The one-electron bond of charges 0.75 and 0.3, over all distances

In atomic units and in the continuum, h = −∇²/2 − 0.75/r₁ − 0.3/r₂ has the ground-state energy ε when its centres are fixed R apart. Bound E, the least value of ε + 0.225/R.

Final and intermediate bounds are rounded outwards (lower ones down, upper ones up), with their coefficients and those of P rounded in the safe direction. The gap comes from the printed bounds.

1. Local energies at a few distances. Put ξ = (r₁ + r₂)/R, η = (r₂ − r₁)/R, x = (1 − η)/2 and ψ = (ξ + c)^σ·e^(βη − pξ)P(x), with σ = 1.05R/(2p) − 1. Then hψ/ψ + 2p²/R² = (GP/P − f)/(2r₁r₂), where y = 1/(ξ + c),
f = σ[2pc + σ + 1 − 2(p(c² − 1) + cσ)y + (σ − 1)(c² − 1)y²] and GP = x(1 − x)(4(p² − β²)P + 4βP′ − P″) + (1 − 2x)((2β − 0.45R)P − P′).
By Barta's inequality, P > 0 and GP ≥ P·max f prove that h is at least −2p²/R². P comes from the power series, and a polynomial is nonnegative on [0, 1] if its coefficients' running sums are.
R = 1.3, p = 0.631: σ = 1.365/1.262 − 1 ≈ 0.081616, and c = 0.95 gives f ≤ 0.1862 − 0.0026y + 0.0074y² ≤ 0.1869 for 0 < y ≤ 1/1.95. With β = 0.3, P = 1 − 0.172x + 0.17x² + 0.018x³ has GP − 0.1869P = 0.0001 + 0.0018108x + 0.003678232x² + 0.286170048x³ − 0.252701888x⁴ − 0.022187592x⁵ ≥ 0. So R²ε ≥ −0.796322.
R = 1.8, p = 0.847: σ = 1.89/1.694 − 1 ≈ 0.11570, and c = 0.95 gives f ≤ 0.3153 − 0.0063y + 0.0100y² ≤ 0.3153 for 0 < y ≤ 1/1.95. With β = 0.4, P = 1 − 0.326x + 0.295x² + 0.019x³ has GP − 0.3153P = 0.0007 + 0.0020838x + 0.005619164x² + 0.759523256x³ − 0.706199536x⁴ − 0.042363084x⁵ ≥ 0. So R²ε ≥ −1.434818.
R = 2.5, p = 1.13: σ = 2.625/2.26 − 1 ≈ 0.16150, and c = 0.9 gives f ≤ 0.517 + 0.023y + 0.026y² ≤ 0.537 for 0 < y ≤ 1/1.9. With β = 0.5, P = 1 − 0.67x + 0.53x² − 0.09x³ + 0.09x⁴ has GP − 0.537P = 0.008 + 0.00114x + 0.071948x² − 0.0588x³ + 0.431208x⁴ + 0.041868x⁵ − 0.369684x⁶ ≥ 0. So R²ε ≥ −2.5538.
R = 3.6, p = 1.55: σ = 3.78/3.1 − 1 ≈ 0.21935, and c = 0.9 gives f ≤ 0.880 + 0.043y + 0.033y² ≤ 0.912 for 0 < y ≤ 1/1.9. With β = 0.8, P = 1 − 0.932x + 0.778x² − 0.195x³ + 0.192x⁴ has GP − 0.912P = 0.000224x + 0.001624x² + 0.00516x³ + 1.123206x⁴ + 0.27843x⁵ − 1.3536x⁶ ≥ 0. So R²ε ≥ −4.805.
R = 5.2, p = 2.17: σ = 5.46/4.34 − 1 ≈ 0.25806, and c = 0.9 gives f ≤ 1.333 + 0.093y + 0.037y² ≤ 1.393 for 0 < y ≤ 1/1.9. With β = 1.5, P = 1 − 0.74x + 0.78x² + 0.19x³ + 0.63x⁴ has GP − 1.393P = 0.007 + 0.01802x + 0.061116x² + 0.041242x³ + 17.784406x⁴ − 11.623936x⁵ − 6.196428x⁶ ≥ 0. So R²ε ≥ −9.4178.
R = 7.6, p = 3.06: σ = 7.98/6.12 − 1 ≈ 0.30392, and c = 0.95 gives f ≤ 2.164 + 0.006y + 0.021y² ≤ 2.173 for 0 < y ≤ 1/1.95. With β = 2.4, P = 1 − 0.8x + 0.75x² + 0.25x³ + 0.99x⁴ + 1.67x⁵ has GP − 2.173P = 0.007 + 0.0088x − 0.00267x² + 0.03407x³ + 0.18373x⁴ + 98.853946x⁵ − 74.967408x⁶ − 24.072048x⁷ ≥ 0. So R²ε ≥ −18.7272.

2. Between them. R²ε is concave, since in units of R the operator R²h is linear in R. So it lies above its chords, and for U = ε + 0.225/R:
R ≤ 1.0: the united atom gives R²ε ≥ −0.55125R², and U ≥ −0.3263.
1.0 to 1.3: R²ε ≥ 0.2657 − 0.8170R, so U ≥ 0.2657/R² − 0.592/R ≥ −0.3263, with the minimum at R = 1.0.
1.3 to 1.8: R²ε ≥ 0.8637 − 1.2770R, so U ≥ 0.8637/R² − 1.052/R ≥ −0.3204, with the minimum at R ≈ 1.64.
1.8 to 2.5: R²ε ≥ 1.4426 − 1.5986R, so U ≥ 1.4426/R² − 1.3736/R ≥ −0.3270, with the minimum at R ≈ 2.10.
2.5 to 3.6: R²ε ≥ 2.5627 − 2.0466R, so U ≥ 2.5627/R² − 1.8216/R ≥ −0.3238, with the minimum at R ≈ 2.81.
3.6 to 5.2: R²ε ≥ 5.5738 − 2.883R, so U ≥ 5.5738/R² − 2.658/R ≥ −0.3169, with the minimum at R ≈ 4.19.
5.2 to 7.6: R²ε ≥ 10.753 − 3.8790R, so U ≥ 10.753/R² − 3.654/R ≥ −0.3105, with the minimum at R ≈ 5.89.
R ≥ 7.6: ε rises with R (Lieb and Simon), so U ≥ −18.7272/7.6² ≥ −0.3243.
The least of these gives E ≥ −0.327.

3. A trial state at R = 2.2. Take e^(−0.95ξ)Y with Y = 1 + 0.6η + 0.3η². The volume element is (ξ² − η²)dξ dη. So for charges Z₁ and Z₂ and a decay rate w in ξ, ⟨h⟩ = 2⟨w²(ξ² − 1) + (1 − η²)Y′²/Y² − R(Z₁ + Z₂)ξ − R(Z₁ − Z₂)η⟩/(R²⟨ξ² − η²⟩), with separate averages over ξ and η. The weight e^(−1.9ξ) on ξ > 1 gives ⟨ξ⟩ = 29/19 and ⟨ξ²⟩ = 941/361. Also
Y² = 1 + 1.2η + 0.96η² + 0.36η³ + 0.09η⁴ and (1 − η²)Y′² = 0.36 + 0.72η − 0.72η³ − 0.36η⁴.
The weight Y² has mean 1.338 on |η| < 1, and gives ⟨η⟩ = 236/669, ⟨η²⟩ = 5651/14049 and ⟨(1 − η²)Y′²/Y²⟩ = 48/223. So
⟨h⟩ ≈ 2(0.95²·1.6066 + 0.21525 − 2.31·1.5263 − 0.99·0.35277)/(2.2²(2.6066 − 0.40224)), and ⟨h⟩ ≤ −0.4142. Hence E ≤ −0.4142 + 0.225/2.2 ≤ −0.3119.

Result: −0.327 ≤ E ≤ −0.3119. The gap is 49.3% of the trial state's bond energy, 0.03065. Numerical separation gives −0.3122 (uncertified), 0.0148 above the lower bound and 0.0003 below the upper. Against the separated limit −0.28125, the bond is worth between 0.03065 and 0.04575. The weakest stretch starts at R = 1.8.